A wire network of nine cells at flux 3/10 per square

1 2 · · ·
3 3 3 3 ·
4 5 6 7 7
8 9 9 · ·

Equal digits mark the unit squares of one cell, and thin wires follow the cells' outlines. With f = 3/10 flux quanta per square, bound the lowest eigenvalue λ of (−i d/ds − a)², where a is the vector potential along a wire and junctions are Kirchhoff. In a superconductor, λ sets the Little–Parks shift of Tc.

Bounds are rounded outwards (lower ones down, upper ones up). Percentages come from the printed bounds.

From the picture's lower left corner, the junctions are at A(1, 4), B(0, 3), C(1, 3), D(2, 3), E(0, 2), F(1, 2), G(2, 2), H(3, 2), I(4, 2), J(0, 1), K(1, 1), L(2, 1), M(3, 1), N(1, 0). A ring of length P whose flux is δ from an integer costs at least (2πδ/P)². Share out each wire's kinetic energy among rings:

cells enclosed | wires | P | flux | level | share | share×level ≥
1 | AB AC BC | 4 | 3/10 | 9π²/400 | 1/3 | 0.0740
2 | AC AD CD | 4 | 3/10 | 9π²/400 | 1/3 | 0.0740
6 | GH GL HM LM | 4 | 3/10 | 9π²/400 | 1/6 | 0.0370
7 | HI HM IM | 6 | 3/5 | 4π²/225 | 1/3 | 0.0584
8 | JK JN KN | 4 | 3/10 | 9π²/400 | 1/6 | 0.0370
9 | KL KN LM MN | 6 | 3/5 | 4π²/225 | 1/3 | 0.0584
1, 3 | AB AC BE CD DI EF FG GH HI | 12 | 3/2 | π²/144 | 1/6 | 0.0114
2, 3 | AC AD BC BE DI EF FG GH HI | 12 | 3/2 | π²/144 | 1/6 | 0.0114
3, 4 | BC BE CD DI EJ FG FK GH HI JK | 12 | 3/2 | π²/144 | 1/3 | 0.0228
4, 5 | EF EJ FG GL JK KL | 6 | 3/5 | 4π²/225 | 1/6 | 0.0292
4, 8 | EF EJ FK JN KN | 6 | 3/5 | 4π²/225 | 1/6 | 0.0292
1, 2, 3, 7 | AB AD BE DI EF FG GH HM IM | 16 | 12/5 | π²/400 | 1/6 | 0.0041
3, 5, 6, 7 | BC BE CD DI EF FK IM KL LM | 14 | 12/5 | 4π²/1225 | 1/6 | 0.0053

No wire's shares may exceed 1 in all, and each wire collects share×level from every ring through it. The phase θ is for later.

wire | cells beside it | ℓ | θ = 2πf∫x dy | share used | cost per probability
AB | 1 | 2 | 0 | 2/3 | 0.0740 + 0.0114 + 0.0041 = 0.0895
AC | 1, 2 | 1 | −3π/5 | 1 | 0.0740 + 0.0740 + 0.0114 + 0.0114 = 0.1708
AD | 2 | 2 | −6π/5 | 2/3 | 0.0740 + 0.0114 + 0.0041 = 0.0895
BC | 1, 3 | 1 | 0 | 1 | 0.0740 + 0.0114 + 0.0228 + 0.0053 = 0.1135
BE | 3 | 1 | 0 | 1 | 0.0114 + 0.0114 + 0.0228 + 0.0041 + 0.0053 = 0.0550
CD | 2, 3 | 1 | 0 | 1 | 0.0740 + 0.0114 + 0.0228 + 0.0053 = 0.1135
DI | 3 | 3 | −12π/5 | 1 | 0.0114 + 0.0114 + 0.0228 + 0.0041 + 0.0053 = 0.0550
EF | 3, 4 | 1 | 0 | 1 | 0.0114 + 0.0114 + 0.0292 + 0.0292 + 0.0041 + 0.0053 = 0.0906
EJ | 4 | 1 | 0 | 2/3 | 0.0228 + 0.0292 + 0.0292 = 0.0812
FG | 3, 5 | 1 | 0 | 1 | 0.0114 + 0.0114 + 0.0228 + 0.0292 + 0.0041 = 0.0789
FK | 4, 5 | 1 | −3π/5 | 2/3 | 0.0228 + 0.0292 + 0.0053 = 0.0573
GH | 3, 6 | 1 | 0 | 1 | 0.0370 + 0.0114 + 0.0114 + 0.0228 + 0.0041 = 0.0867
GL | 5, 6 | 1 | −6π/5 | 1/3 | 0.0370 + 0.0292 = 0.0662
HI | 3, 7 | 1 | 0 | 1 | 0.0584 + 0.0114 + 0.0114 + 0.0228 = 0.1040
HM | 6, 7 | 1 | −9π/5 | 2/3 | 0.0370 + 0.0584 + 0.0041 = 0.0995
IM | 7 | 4 | −3π | 2/3 | 0.0584 + 0.0041 + 0.0053 = 0.0678
JK | 4, 8 | 1 | 0 | 2/3 | 0.0370 + 0.0228 + 0.0292 = 0.0890
JN | 8 | 2 | 0 | 1/3 | 0.0370 + 0.0292 = 0.0662
KL | 5, 9 | 1 | 0 | 2/3 | 0.0584 + 0.0292 + 0.0053 = 0.0929
KN | 8, 9 | 1 | −3π/5 | 2/3 | 0.0370 + 0.0584 + 0.0292 = 0.1246
LM | 6, 9 | 1 | 0 | 2/3 | 0.0370 + 0.0584 + 0.0053 = 0.1007
MN | 9 | 3 | −9π/5 | 1/3 | 0.0584

The cheapest wire bounds the whole, so λ ≥ 0.0550, set by BE and DI. From above, London's trial state has constant modulus. If its phase winds (0, 0, 2, 0, 0, 0, 1, 0, 1) times around the cells, its loop currents 2πj obey Kirchhoff's equations, with lengths as resistances and winding − flux as the source:

4j₁ − j₂ − j₃ = −3/10
−j₁ + 4j₂ − j₃ = −3/10
−j₁ − j₂ + 10j₃ − j₄ − j₅ − j₆ − j₇ = 2 − 6/5
−j₃ + 4j₄ − j₅ − j₈ = −3/10
−j₃ − j₄ + 4j₅ − j₆ − j₉ = −3/10
−j₃ − j₅ + 4j₆ − j₇ − j₉ = −3/10
−j₃ − j₆ + 6j₇ = 1 − 3/5
−j₄ + 4j₈ − j₉ = −3/10
−j₅ − j₆ − j₈ + 6j₉ = 1 − 3/5

Thus j ≈ (−0.08694, −0.08694, 0.03918, −0.11679, −0.10722, −0.07161, 0.06126, −0.09911, 0.02034), and Σj×(right side) ≈ 0.23457. Times 4π², over the total length 32, this gives λ ≤ 0.2894. The windings (0, 0, 1, 1, 0, 0, 1, 0, 1) give the next-lowest value, 0.3202.

Solving on each wire gives an exact count. The levels below k² number Σ⌊kℓ/π⌋ plus the negative pivots of the Hermitian matrix with diagonal Σ cot kℓ and off-diagonals −Σexp(iθ)/sin kℓ.

Here every kℓ is below π, so only the pivots count.

k | pivots, A to N | count
0.4404 | 3.77, 4.62, 3.83, 1.65, 4.76, 5.21, 5.31, 5.33, 0.500, 3.56, 5.76, 4.01, 0.655, 0.020 | 0
0.4405 | 3.77, 4.62, 3.83, 1.65, 4.76, 5.21, 5.31, 5.33, 0.498, 3.56, 5.76, 4.01, 0.648, −0.0017 | 1

The count gives 0.193952 ≤ λ ≤ 0.194041. The rings reach 28% of that upper bound, and London's exceeds it by 49%.

The three methods at this and other fields:

flux f | rings' bound, best shares | λ | London's bound | windings
1/12 | 0.0331 | 0.0671 to 0.0672 | 0.0736 | (0, 0, 1, 0, 0, 0, 0, 0, 0)
1/6 | 0.0487 | 0.118 to 0.119 | 0.162 | (0, 0, 1, 0, 0, 0, 0, 0, 1)
1/4 | 0.0649 | 0.193 to 0.194 | 0.246 | (0, 0, 1, 0, 0, 0, 1, 0, 1)
3/10 | 0.0583 | 0.193952 to 0.194041 | 0.290 | (0, 0, 2, 0, 0, 0, 1, 0, 1)
1/3 | 0.0375 | 0.181 to 0.182 | 0.327 | (0, 0, 2, 0, 0, 0, 1, 0, 1)
5/12 | 0.0550 | 0.156 to 0.157 | 0.381 | (0, 1, 2, 1, 0, 0, 1, 0, 1)
1/2 | 0.0627 | 0.141 to 0.142 | 0.357 | (0, 1, 2, 0, 1, 0, 1, 1, 1)